The Neumann gap of a polyomino of 21 squares

· · A B · · ·
· C D E · · ·
· F G H I · ·
· · J K L M ·
N O P · Q R ·
S · · · · T U

With ∂ψ/∂n = 0 on the boundary of these 21 unit squares, the continuum −∇² has λ₁ = 0. Bound λ₂. How good are the upper bounds from its area and moments?

Bounds are rounded outwards (lower ones down, upper ones up). Widths and ratios come from the printed bounds.

Let m be the mean of ψ on a square. Over adjacent pairs, Σ(m − m′)² ≤ ∫|∇ψ|², and the variance within the squares is at most ∫|∇ψ|²/π². Adding the variances between and within them gives 1/λ₂ ≤ 1/a + 1/π², where a is the gap of the squares' graph Laplacian.

Dropping AD, CF, DG, GJ, IL and QR leaves a tree. Join every pair of squares by its path. By Cauchy–Schwarz, 21/a is at most the largest total length of the paths through one link.

link | smaller side | sizes | each side's summed distances to it | total length
HK | ABCDEFGHI | 9, 12 | 15, 32 | 9×12 + 12×15 + 9×32 = 576
KL | LMQRTU | 6, 15 | 11, 39 | 6×15 + 15×11 + 6×39 = 489
JK | JNOPS | 5, 16 | 10, 41 | 5×16 + 16×10 + 5×41 = 445
EH | ABCDE | 5, 16 | 6, 48 | 5×16 + 16×6 + 5×48 = 416
JP | NOPS | 4, 17 | 6, 57 | 4×17 + 17×6 + 4×57 = 398
LM | MRTU | 4, 17 | 6, 55 | 4×17 + 17×6 + 4×55 = 390
OP | NOS | 3, 18 | 3, 74 | 3×18 + 18×3 + 3×74 = 330
MR | RTU | 3, 18 | 3, 72 | 3×18 + 18×3 + 3×72 = 324
NO | NS | 2, 19 | 1, 92 | 2×19 + 19×1 + 2×92 = 241
RT | TU | 2, 19 | 1, 90 | 2×19 + 19×1 + 2×90 = 237
BE | AB | 2, 19 | 1, 67 | 2×19 + 19×1 + 2×67 = 191
DE | CD | 2, 19 | 1, 67 | 2×19 + 19×1 + 2×67 = 191
GH | FG | 2, 19 | 1, 56 | 2×19 + 19×1 + 2×56 = 169
NS | S | 1, 20 | 0, 111 | 20 + 111 = 131
TU | U | 1, 20 | 0, 109 | 20 + 109 = 129
AB | A | 1, 20 | 0, 86 | 20 + 86 = 106
CD | C | 1, 20 | 0, 86 | 20 + 86 = 106
FG | F | 1, 20 | 0, 75 | 20 + 75 = 95
LQ | Q | 1, 20 | 0, 64 | 20 + 64 = 84
HI | I | 1, 20 | 0, 58 | 20 + 58 = 78

So a ≥ 7/192 and λ₂ ≥ 0.0363. The full Laplacian has the diagonal (2, 2, 2, 4, 3, 2, 4, 4, 2, 3, 3, 4, 2, 2, 2, 2, 2, 3, 1, 2, 1). With 0.1 taken off it, the pivots are 1.90, 1.37, 1.90, 2.65, 1.45, 1.22, 1.95, 1.93, 1.38, 1.93, 0.900, 0.204, −3.01, 1.90, 1.37, 8.14, 1.87, 1.81, 0.088, 1.12, 0.0084. Only M's is negative, so a > 0.1 and λ₂ ≥ 0.0989. From above, try a bilinear ψ with these corner values:

  ·   ·   0   0  −1   ·   ·   ·
  ·   1   0  −1  −1   ·   ·   ·
  ·   1   1   0  −2  −4   ·   ·
  ·   1   2   1  −3  −7 −10   ·
 21  19  10   4  −6 −10 −11   ·
 22  20  13  10 −10 −12 −14 −16
 23  23   ·   ·   · −15 −15 −16

Summed from A to U, ∫|∇ψ|² = (4 + 4 + 4 + 12 + 10 + 4 + 12 + 58 + 82 + 280 + 330 + 150 + 52 + 30 + 412 + 252 + 112 + 52 + 34 + 34 + 16)/6 = 324, ∫ψ² = (4 + 22 + 22 + 6 + 40 + 58 + 42 + 64 + 616 + 784 + 192 + 1596 + 3274 + 15144 + 8854 + 3204 + 3304 + 4996 + 17440 + 7072 + 8380)/36 = 4173/2 and ∫ψ = 0. Without its mean, ψ gives λ₂ ≤ 0.156. On triangles of diameter h, Crouzeix–Raviart elements with Liu's correction, and conforming linear ones, give these lower and upper bounds:

h | edges | lower | upper | width/upper | time
1 | 142 | 0.115 | 0.157 | 27% | 7 ms
1/2 | 536 | 0.125 | 0.142 | 12% | 10 ms
1/4 | 2080 | 0.1298 | 0.1361 | 4.6% | 30 ms
1/8 | 8192 | 0.1316 | 0.1341 | 1.9% | 0.2 s (also bounding λ₃ to λ₆)

From the picture's lower left corner, the centroid is (137/42, 115/42), the variances of x and y are 5003/1764 and 4331/1764, and their covariance is −227/441. So 3x − 2y, less its mean, gives λ₂ ≤ 0.314, which is 2.3 times the table's 0.1341. The disc of equal area (Szegő–Weinberger) gives 1.8412²π/21 ≤ 0.508, or 3.8 times.